O(8) quantum rotors on the simple orthorhombic lattice

Each site of the infinite simple orthorhombic lattice has a unit vector n with 8 components, whose squared angular momentum L² has levels l(l + 6). A site has 2 a-axis bonds, 2 b-axis bonds and 2 c-axis bonds.
H = ½ Σ L_i² − 20 Σ_a-axis n_i·n_j − 10 Σ_b-axis n_i·n_j − 5 Σ_c-axis n_i·n_j.
Bound the ground-state energy per site, e.

Bounds are rounded outwards (lower ones down, upper ones up). Gaps come from the printed bounds.

Write the coupling as −35n·γn, where the matrix γ has 2/7 on a-axis bonds, 1/7 on b-axis bonds and 1/14 on c-axis bonds. Then −1 ≤ γ ≤ 1, and dropping L² gives e ≥ −35. Next give each bond the share |γ_ij| of its ends' kinetic energy. Its ground state is rotation invariant, and there it is |γ_ij| times the pendulum L² − 70 cos θ, with cos θ = n_i·n_j, which is tridiagonal on the zonal harmonics C_l, since cos θ C_l = ((l + 6)C_(l+1) + l C_(l−1))/(2l + 6). Its off-diagonal entries are negative, so putting any positive numbers in place of the C_l bounds it by the least ratio of a row's value to its C_l. Successive ratios C_l/C_(l−1) = 0.522, 0.44, 0.373, 0.318, 0.275, 0.247, 0.298, 1, 1, … give at least −36.72. The shares add up to ½ per site, so e ≥ −18.360.

Completing a square gives L_i² ≥ div F_i − F_i² for any tangent field F_i. For a matrix B = b(γ), let F_i be the part of (Bn)_i tangent to the sphere, and s = n_i·(Bn)_i. Then L_i² ≥ 7(B_ii − s) + s² − (Bn)_i², and s² − 7s ≥ −49/4. What is left of H is a quadratic form in unit vectors, which its extreme eigenvalue bounds, so
e ≥ (7/2) tr b − 49/8 − ½ max(b² + 70γ),
with the trace taken per site and the maximum over −1 ≤ γ ≤ 1. Closed walks, with steps u = 2/7, v = 1/7 and w = 1/14, give tr γ² = 2u² + 2v² + 2w² = 3/14 and tr γ⁴ = 6u⁴ + 24u²v² + 24u²w² + 6v⁴ + 24v²w² + 6w⁴ = 261/2744, while tr γ = tr γ³ = 0.
b = 7.04 − 4.97γ has tr b = 7.04 and b² + 70γ = 49.5616 + 0.0224γ + 24.7009γ² ≤ 74.285, so e ≥ −18.628.
b = 8.33 − 4.89γ − 2.57γ² has tr b ≈ 7.77929 and b² + 70γ = 69.3889 − 11.4674γ − 18.9041γ² + 25.1346γ³ + 6.6049γ⁴ ≤ 70.757, so e ≥ −14.276.
b = 8.39 − 4.17γ − 2.16γ² − 1.44γ³ has tr b ≈ 7.92714 and b² + 70γ = 70.3921 + 0.0274γ − 18.8559γ² − 6.1488γ³ + 16.6752γ⁴ + 6.2208γ⁵ + 2.0736γ⁶ ≤ 70.393, so e ≥ −13.577.
The spherical model's b = √(70 − 70γ) has tr b ≥ 8.0916 by Gauss quadrature, so e ≥ −12.805, which is the spin-wave energy less 49/8.

From above, independent rotors with |ψ|² = exp(κ cos θ) have ⟨cos θ⟩ = m(κ) = I₄(κ)/I₃(κ) and energy (7/8)κm − 35m². At κ = 13, m = 0.75846 and e ≤ −11.506. The bound from a Jastrow state, |ψ|² = exp(−0.15 × potential energy), is only −3.925. If |ψ|² is the distribution of the directions of correlated Gaussian vectors, the bound is only −10.839.

The table collects the lower bounds, by the degree of b. Gaps to −11.506 are relative to the best trial state's |e|, 11.506.
method | e ≥ | gap | seconds
single bonds | −18.360 | 60% | –
degree 1 | −18.628 | 62% | 0.002
degree 2 | −14.276 | 24% | 0.005
degree 3 | −13.577 | 18% | 0.003
degree 5 | −13.002 | 13% | 0.01
degree 8 | −12.850 | 12% | 0.04
square root | −12.805 | 11% | 0.08
So −12.805 ≤ e ≤ −11.506. Second-order perturbation theory gives −(400 + 100 + 25)/56 ≈ −9.375, above a trial state. Spin waves give −35 + 7/2 × 8.092 ≈ −6.68, above a trial state.
The structure factor S(k) averages to n² = 1 over the zone. For k ≠ 0, reflection positivity caps each component's susceptibility at 1/ε, with ε = 70(1 − γ(k)), and its double commutator with H is 7/8. So S(k) ≤ ½√(56/ε), whose average is at most ½√56 × 0.138. The rest, at least 0.48, must sit at k = 0, which proves long-range order.

With the coupling scaled, and the better lower bound's gap relative to the size of the upper bound:
factor | e ≥ (bonds) | e ≥ (square root) | e ≤ | state | gap
1/8 | −0.644 | −0.170 | −0.136 | Jastrow | 25%
1/4 | −2.241 | −0.715 | −0.535 | Gaussian | 34%
1/2 | −6.85 | −3.60 | −2.73 | Gaussian | 32%
2 | −44.84 | −36.08 | −34.33 | product | 5.1%
4 | −102.77 | −89.49 | −87.16 | product | 2.7%
16 | −481.69 | −452.85 | −448.56 | product | 0.96%